⁴⁵Ti in the f7/2–p3/2–p1/2–f5/2 shell model with a contact force

⁴⁵Ti is modelled as two protons and three neutrons outside an inert ⁴⁰Ca core, in the finite basis of the orbits 0f7/2, 1p3/2, 1p1/2 and 0f5/2 at ε = 0, 2.1, 4 and 6.5 MeV. They interact only through the contact force −C b³ δ(r₁ − r₂), for oscillator orbitals of length b, with C = 40 MeV for pairs of isospin 0 and 50 MeV for isospin 1. Bound the ground-state energy E, the lowest of 21,691 levels.

Bounds are rounded outwards (lower ones down, upper ones up). Gaps come from the printed numbers, and each set of other percentages is rounded to sum to 100%, counting any unlisted rest.

Some diagonal elements of the interaction V, in MeV:
f7/2–f7/2, J = 0…7: −2.43, −1.02, −0.58, −0.48, −0.28, −0.46, −0.14, −0.79
f7/2–p3/2, J = 2…5: −0.38, −0.42, −0.03, −0.73 (T = 0) and −0.70, 0, −0.22, 0 (T = 1)
p3/2–p3/2, J = 0…3: −1.80, −0.86, −0.36, −0.86
Between J = 0 pairs in f7/2, p3/2, p1/2, f5/2, V ≈ [−2.43, −0.97, −0.68, −2.11; −0.97, −1.80, −1.27, −0.84; −0.68, −1.27, −0.90, −0.59; −2.11, −0.84, −0.59, −1.82].

Average over all determinants of protons (f7/2)², neutrons (f7/2)³. Pair counts times means of the unrounded V, isospin 0 then 1, are 3.375·(−0.6485) + 6.625·(−0.3474) for f7/2–f7/2. With Σε = 0, this centroid gives E ≤ −4.49.

H is the sum over 10 pairs of V + (ε₁ + ε₂)/4, whose lowest eigenvalues, with their (J, T), are at least −4.171 (0, 1), −2.962 (1, 0), −1.209 (2, 1) and −0.992 (3, 0). So E ≥ 10·(−4.171) ≥ −41.71. By Sasaki's bound one pair state holds at most (5 − 1)/2 = 2 pairs, so filling the multiplets gives E ≥ 6·(−4.171) + 4·(−2.962) ≥ −36.88.

Minimizing ⟨H⟩ over two-body density matrices that obey necessary conditions gives a lower bound. Coupled to good angular momentum, the matrix has 195 entries, with ⟨T²⟩ ≥ 3/4. D, Q and G require ⟨O†O⟩ ≥ 0 for O = aa, a†a† and a†a, and T1 and T2 require ⟨O†O + OO†⟩ ≥ 0 for a†a†a† and a†a†a, in blocks labelled by the rank and isospin of O. Where a row's optimum clearly violates a block not yet imposed, one is named.
conditions | blocks, largest size | E ≥ | gap | violated eigenvalue | time
D | 14, 8 | −41.71 | 522% | G(1, 0): −0.59 | 60 ms
DQ | 28, 8 | −41.71 | 522% | G(1, 0): −0.59 | 90 ms
DG | 30, 13 | −14.09 | 61% | T2(9/2, 1/2): −0.033 | 0.2 s
DQG | 44, 13 | −14.09 | 61% | T2(9/2, 1/2): −0.033 | 0.3 s
+T1 | 63, 61 | −14.09 | 61% | T2(9/2, 1/2): −0.033 | 3 s
+T2 | 84, 183 | −12.78 | 39% | – | 34 s
From above, Hartree–Fock (0.3 s) gives −7.11 and diagonalization (21,691 states, 1 s) gives −10.47. So −12.78 ≤ E ≤ −10.47 MeV, with the lower bound from the +T2 row, whose own certificate isn't printed. Gaps to that upper bound are shares of 5.98 MeV, the trial state's gain below the centroid.

In the trial state, the DQG certificate's squares make up its gap of 3.62 MeV (G 75%, D 25%). Of its 16 G blocks, these matter most. Listed, from unrounded values, are the lowest eigenvalue at the DQ optimum, the MeV lost if the block is dropped, its squares' value in the trial state, and the main transitions in its leading square.
block | eigenvalue | loss | value | transitions
(1, 0) | −0.59 | 2.8 | 0.47 | 48% f5/2→f5/2, 26% f5/2→f7/2, 9% p1/2→p3/2
(3, 0) | −0.59 | 0.96 | 0.60 | 54% f5/2→f5/2, 25% f5/2→f7/2, 15% f7/2→f7/2
(5, 0) | −0.59 | 0.88 | 0.49 | 38% f5/2→f7/2, 33% f7/2→f7/2, 26% f5/2→f5/2
(1, 1) | −0.07 | 0.40 | 0.46 | 51% f5/2→f7/2, 11% p3/2→p3/2, 10% p1/2→p3/2
(2, 0) | −0.42 | 0.27 | 0.20 | 31% f5/2→p1/2, 21% p3/2→f7/2, 20% p1/2→f5/2
(7, 0) | −0.59 | 0.11 | 0.24 | 100% f7/2→f7/2
(4, 0) | −0.42 | 0.11 | 0.19 | 54% f5/2→p3/2, 18% p3/2→f5/2, 14% p1/2→f7/2

The orbits' occupations (uncertified), and the number of pairs in the fullest J = 0 isotriplet, with I the total spin:
optimum | f7/2 | p3/2 | p1/2 | f5/2 | pairs | ⟨I²⟩
DQ | 3.12 | 0.84 | 0.30 | 0.74 | 10.00 | −177.1
DQG | 4.15 | 0.48 | 0.12 | 0.25 | 2.41 | 0.6
+T1 | 4.15 | 0.48 | 0.12 | 0.25 | 2.41 | 0.6
+T2 | 4.35 | 0.35 | 0.08 | 0.22 | 2.20 | 1.1
Hartree–Fock | 4.73 | 0.21 | 0.03 | 0.04 | 0.66 | 31.3
diagonalization | 4.60 | 0.19 | 0.05 | 0.16 | 1.76 | 15.8

With ⟨H⟩ ≤ −10.47 added, the last rung proves that the lowest state has, on average, 2.59 to 5.00 nucleons in f7/2, 0.00 to 1.97 in p3/2, 0.00 to 0.83 in p1/2 and 0.00 to 0.99 in f5/2.